Casimir inequalities for the spin-(½, 5/2, 1, 5/2, ½) Heisenberg chain of linked pentagons

Each cell n ∈ ℤ has spins aₙ, bₙ, cₙ, dₙ and fₙ of lengths ½, 5/2, 1, 5/2 and ½ (ħ = 1), and

H = Σₙ [−aₙ·bₙ − bₙ·dₙ − dₙ·fₙ − aₙ·cₙ − cₙ·fₙ + fₙ·aₙ₊₁].

Bound the ground-state energy per cell, e, in exact rationals by adding angular momenta.

Bounds and percentage ranges are rounded outwards (lower ends down, upper ends up). The gap and percentages come from the printed bounds.

Averaged over n, let x = ⟨aₙ·bₙ + dₙ·fₙ⟩/2, y = ⟨bₙ·dₙ⟩, z = ⟨aₙ·cₙ + cₙ·fₙ⟩/2 and u = ⟨fₙ·aₙ₊₁⟩, so that e = −2x − y − 2z + u. A block here is two groups of spins, with one coupling inside each and one between them. The pairs in a group of total length A add up to [A(A + 1) − Σs(s + 1)]/2, and groups of lengths A ≥ B have a scalar product in [−B(A + 1), AB]. A block's lowest level, averaged over its images under the lattice's symmetries, is a linear inequality on the means, and a linear program combines these.

Single bonds give x ≤ 5/4, y ≤ 25/4, z ≤ 1/2 and u ≥ −3/4, so e ≥ −5/2 − 25/4 − 1 − 3/4 = −21/2 = −10.5. Such blocks of three, four, five or six gain nothing in x, y, z and u alone.

All two-group blocks of up to six among seven consecutive spins (ordered a₁, b₁, c₁, d₁, f₁, a₂, …), with 18 unknowns, stay at −21/2.

From above, take products of blocks in which two groups at full length are coupled to their least total spin. The projection theorem gives the moments, and a bond between blocks has their product. Periods of 1 and 2 cells were searched.
- Single spins, repeated every two cells: point a₁, b₁, c₁, d₁, f₁ up and a₂, b₂, c₂, d₂, f₂ down. Then x = 5/4, y = 25/4, z = 1/2 and u = −1/4, so e ≤ −10.
- Pairs: nothing lower was found.
- Up to five spins: nothing lower was found.

Numerically, weighted clusters of 8 spins certify e ≥ −10.071 (0.2 s for the best cluster tried), and a matrix-product state of bond dimension 32 certifies e ≤ −10.050 (4 s). The gap between the rational bounds −21/2 and −10 is 0.500, about 5.0% of |e| ≈ 10.050. By the numerical bounds, the rational lower bound's own error is 85 to 90% of that gap.

The matrix-product state has x = 1.2371, y = 6.2493, z = 0.4950 and u = −0.3369 (uncertified). Its excess over −21/2 is the sum of each inequality's slack times its multiplier:

inequality | slack | multiplier | product
x ≤ 5/4 | 0.0129 | 2 | 0.0258
y ≤ 25/4 | 0.0007 | 1 | 0.0007
z ≤ 1/2 | 0.0050 | 2 | 0.0100
u ≥ −3/4 | 0.4131 | 1 | 0.4131

These products, from the rounded means, add up to 0.4496.